Handy–Bessis bounds for a superconducting island with Josephson energy −25 cos φ + 0.2 sin 2φ − 2 sin 3φ

A superconducting island has H = 4n² + V in units of its charging energy e²/2C, with V = −25 cos φ + 0.2 sin 2φ − 2 sin 3φ. The phase φ has period 2π, and n = −i d/dφ counts Cooper pairs, with no cut-off. V has a local minimum of −25.6 at φ ≈ 0.189; a local maximum of 25.7 at φ ≈ −2.93. Bound the lowest level, E₀.

Bounds, including derived ones, are rounded outwards (lower ones down, upper ones up). Widths come from the printed numbers.

The lowest state has no node, so cₜ = ∫ψ cos tφ dφ and sₜ = ∫ψ sin tφ dφ are the moments of a positive measure. For a test function h, (H − E)h = R with
  R = −4h″ + (−25 cos φ + 0.2 sin 2φ − 2 sin 3φ − E)h.
At E = E₀, ∫Rψ dφ = 0. Taking h = cos tφ and sin tφ gives
  −12.5cₜ₊₁ + [4t² − E]cₜ − 12.5cₜ₋₁ − sₜ₊₃ + 0.1sₜ₊₂ − 0.1sₜ₋₂ + sₜ₋₃ = 0
  cₜ₊₃ − 0.1cₜ₊₂ + 0.1cₜ₋₂ − cₜ₋₃ − 12.5sₜ₊₁ + [4t² − E]sₜ − 12.5sₜ₋₁ = 0
With c₀ = 1, in terms of E, c₁, s₁, c₂, s₂ and c₃,
  s₃ = −0.5E − 12.5c₁ + 0.1s₂
  c₄ = −0.1c₁ − 4s₁ + Es₁ + c₂ + 12.5s₂ + 0.1c₃
  s₄ = −12.5 − 0.05E + 2.75c₁ − Ec₁ + 0.1s₁ − 12.5c₂ − 0.99s₂
  c₅ = −0.1 − 6.25E − 155.26c₁ + 12.1s₁ + 0.1Es₁ + 0.1c₂ − 13.5s₂ + Es₂ + 0.01c₃
  s₅ = −1.25 − 0.005E − 12.225c₁ − 0.1Ec₁ − 0.99s₁ + 14.75c₂ − Ec₂ − 0.099s₂ − 12.5c₃

Their Toeplitz matrix must be positive. Where that fails, some h has R > 0, which the integral above forbids at E₀. At E = −19.4,
  h = 19 + 13 cos φ + 4 sin φ + 10 cos 2φ + cos 3φ + 2 sin 3φ
  h″ = −13 cos φ − 4 sin φ − 40 cos 2φ − 9 cos 3φ − 18 sin 3φ
  R = 204.1 − 295.2 cos φ + 84.8 sin φ + 175 cos 2φ − 84.2 sin 2φ − 70 cos 3φ + 74.1 sin 3φ − 8.5 cos 4φ − 37 sin 4φ − 0.2 cos 5φ − 9.9 sin 5φ + 2 cos 6φ − sin 6φ
R is positive, with minimum 2.0 at φ ≈ 0.144. As h > 0 too, the local energy E + R/h exceeds E, and E₀ > −19.4 (Barta).
At E = −17,
  h = −2.3 − 10 cos φ − sin φ − 2 cos 2φ + 0.4 sin 2φ − cos 3φ − 0.7 sin 3φ
  h″ = 10 cos φ + sin φ + 8 cos 2φ − 1.6 sin 2φ + 9 cos 3φ + 6.3 sin 3φ
  R = 86.64 − 128.07 cos φ − 24.9 sin φ + 72.5 cos 2φ + 43.99 sin 2φ − 27.9 cos 3φ − 38.5 sin 3φ + 11.46 cos 4φ + 18.55 sin 4φ + 0.47 cos 5φ + 1.9 sin 5φ − 0.7 cos 6φ + sin 6φ
R is positive, with minimum 0.44 at φ ≈ 0.838. Here h changes sign at φ ≈ −1.57 and 1.68. Kept only where h < 0, so that hR < 0, the test function is a trial state of energy below E, so E₀ < −17.
The table has the best bounds found as more moments are used, each with an exactly checked h. Diagonalization guides the search for E. The interval's width is relative to the first excitation energy, E₁ − E₀ ≈ 13.1.

moments up to | matrix size | E₀ | width | seconds
harmonic 4 | 5 | [−23.7, 0.2] | 1.8 | 0.04
harmonic 6 | 7 | [−19.1, −17.3] | 0.14 | 0.05
harmonic 8 | 9 | [−18.31, −18.19] | 0.0092 | 0.07
harmonic 10 | 11 | [−18.2545, −18.2503] | 3.2×10⁻⁴ | 0.1
harmonic 12 | 13 | [−18.25252, −18.25240] | 9.2×10⁻⁶ | 0.1
harmonic 14 | 15 | [−18.2524601, −18.2524577] | 1.8×10⁻⁷ | 0.2

Let E* be the lowest level for V = −25 cos φ + 0.2 sin 2φ − sin 3φ. With test functions h,
  R = −4h″ + (−25 cos φ + 0.2 sin 2φ − sin 3φ − E)h
  −12.5cₜ₊₁ + [4t² − E]cₜ − 12.5cₜ₋₁ − 0.5sₜ₊₃ + 0.1sₜ₊₂ − 0.1sₜ₋₂ + 0.5sₜ₋₃ = 0
  0.5cₜ₊₃ − 0.1cₜ₊₂ + 0.1cₜ₋₂ − 0.5cₜ₋₃ − 12.5sₜ₊₁ + [4t² − E]sₜ − 12.5sₜ₋₁ = 0
  s₃ = −E − 25c₁ + 0.2s₂
  c₄ = −0.2c₁ − 8s₁ + 2Es₁ + c₂ + 25s₂ + 0.2c₃
  s₄ = −25 − 0.2E + 3c₁ − 2Ec₁ + 0.2s₁ − 25c₂ − 0.96s₂
At E = −19,
  h = 10.7 + 7 cos φ + 2.5 sin φ + 5 cos 2φ − sin 2φ + cos 3φ + sin 3φ
  h″ = −7 cos φ − 2.5 sin φ − 20 cos 2φ + 4 sin 2φ − 9 cos 3φ − 9 sin 3φ
  R = 115.2 − 168.15 cos φ + 68.1 sin φ + 73.75 cos 2φ − 80.11 sin 2φ − 7.75 cos 3φ + 57.5 sin 3φ − 11.15 cos 4φ − 15.5 sin 4φ − 0.6 cos 5φ − 2.4 sin 5φ + 0.5 cos 6φ − 0.5 sin 6φ
R is positive, with minimum 1.7 at φ ≈ −0.0303. Also h > 0, so E* > −19.
At E = −17.5,
  h = −3 − 7.6 cos φ − 0.3 sin φ − 2 cos 2φ − cos 3φ − 0.3 sin 3φ
  h″ = 7.6 cos φ + 0.3 sin φ + 8 cos 2φ + 9 cos 3φ + 2.7 sin 3φ
  R = 42.65 − 63.46 cos φ − 6.11 sin φ + 40.65 cos 2φ + 10.7 sin 2φ − 28.47 cos 3φ − 13.81 sin 3φ + 12.35 cos 4φ + 7.35 sin 4φ + 0.03 cos 5φ + 0.9 sin 5φ − 0.15 cos 6φ + 0.5 sin 6φ
R is positive, with minimum 0.15 at φ ≈ 0.670. Here h changes sign at φ ≈ −1.81 and 1.87, so E* < −17.5.
Moments up to harmonic 14 put E* in [−18.2012097, −18.2012093], and E* − E₀ in [0.0512480, 0.0512508].